Spectral gap of a quantum graph with twelve vertices and 17 wires

The wires are AB, EF, HK, IK of length 1; AD, BH, CJ, DG, GI, GJ of length 2; AC, BI, CE, DF, EK, FH, JL of length 4. The Hamiltonian is −d²/dx², with ψ continuous and outgoing slopes that add up to zero at each vertex, so λ₁ = 0. Bound the gap λ₂. How far does it rise when two vertices are merged?

Bounds are rounded outwards (lower ones down, upper ones up). Percentages and ratios come from the printed bounds.

Cutting JL disconnects the graph, so rearrangement compares it only with an interval of the same length 44 (Nicaise): λ₂ ≥ π²/1936 ≥ 0.00509.

From above, take ψ linear on each wire, with A = −1, B = −2, C = 3, D = −1, E = −2, F = −3, G = 1, H = −3, I = −2, J = 5, K = −3, L = 12.

wire | ℓ | ∫ψ′² | ∫ψ | ∫ψ²
AB | 1 | 1 | −3/2 | 7/3
AC | 4 | 4 | 4 | 28/3
AD | 2 | 0 | −2 | 2
BH | 2 | 1/2 | −5 | 38/3
BI | 4 | 0 | −8 | 16
CE | 4 | 25/4 | 2 | 28/3
CJ | 2 | 2 | 8 | 98/3
DF | 4 | 1 | −8 | 52/3
DG | 2 | 2 | 0 | 2/3
EF | 1 | 1 | −5/2 | 19/3
EK | 4 | 1/4 | −10 | 76/3
FH | 4 | 0 | −12 | 36
GI | 2 | 9/2 | −1 | 2
GJ | 2 | 8 | 6 | 62/3
HK | 1 | 0 | −3 | 9
IK | 1 | 1 | −5/2 | 19/3
JL | 4 | 49/4 | 34 | 916/3
all | 44 | 175/4 | −3/2 | 1540/3

With its mean removed, λ₂ ≤ (175/4)/(1540/3 − (−3/2)²/44) = 23100/271013 ≤ 0.08524.

On all such functions, ∫ψ′² − 0.081∫ψ² has the diagonal (1.561, 1.561, 0.73, 1.034, 1.257, 1.257, 1.338, 1.561, 1.561, 1.034, 2.088, 0.142) and the off-diagonals −1.0135 for ℓ = 1, −0.527 for ℓ = 2 and −0.304 for ℓ = 4. Of its pivots 1.56, 0.903, 0.628, 0.676, 1.10, 0.113, 0.121, −19.4, 1.82, 1.55, 1.60, 0.0083, one is negative, so these functions' gap exceeds 0.081. The rest of a general ψ vanishes at the vertices, adds its energy without a cross term, and costs at least π²/16. By Cauchy–Schwarz, 1/λ₂ ≤ 1/0.081 + 16/π², so λ₂ ≥ 0.07159. Dividing the wires into equal elements, the same two arguments give:

length | nodes | lower | upper | width/upper | time
1 | 39 | 0.07616 | 0.07676 | 0.78% | 2 ms
1/2 | 83 | 0.07624 | 0.07640 | 0.21% | 5 ms
1/4 | 171 | 0.076265 | 0.076303 | 0.050% | 20 ms
1/8 | 347 | 0.0762705 | 0.0762799 | 0.012% | 0.1 s

On a wire of length ℓ, a solution of energy k² is fixed by its end values, which allows an exact count. The number of levels below k² is Σ⌊kℓ/π⌋ plus the number of negative Gaussian pivots of the vertex matrix with diagonal Σ cot kℓ and off-diagonals −1/sin kℓ.

Here every kℓ is below π, so only the pivots count.

k | pivots, A to L | count
0.27617 | 5.65, 3.28, 2.25, 2.45, 3.93, 0.322, −0.499, 91.3, 6.29, 5.30, 5.71, 3.7×10⁻⁵ | 1
0.27618 | 5.65, 3.28, 2.25, 2.45, 3.93, 0.322, −0.504, 90.6, 6.28, 5.30, 5.71, −4.8×10⁻⁵ | 2

The count alone gives 0.0762698 ≤ λ₂ ≤ 0.0762754, and its lower bound is 15 times the first one. The elements' best lower bound is sharper, so in all 0.0762705 ≤ λ₂ ≤ 0.0762754.

Merging is one constraint, so the new gap lies between λ₂ and λ₃. The same count gives λ₃ ≤ 0.1576, and is repeated for eight of the 66 pairs, starting where the trial ψ differs most.

merged | trial ψ at its vertices | new λ₂ ≥ | new λ₂ ≤ | change of midpoint
F with L | −3, 12 | 0.13922 | 0.13923 | +83%
C with L | 3, 12 | 0.10015 | 0.10016 | +31%
C with F | 3, −3 | 0.091835 | 0.091836 | +20%
F with G | −3, 1 | 0.084541 | 0.084542 | +11%
A with H | −1, −3 | 0.078733 | 0.078734 | +3.2%
A with E | −1, −2 | 0.076887 | 0.076888 | +0.81%
E with H | −2, −3 | 0.076529 | 0.076530 | +0.34%
F with H | −3, −3 | 0.076287 | 0.076288 | +0.02%

Among these, the largest rise is 83%, for F with L.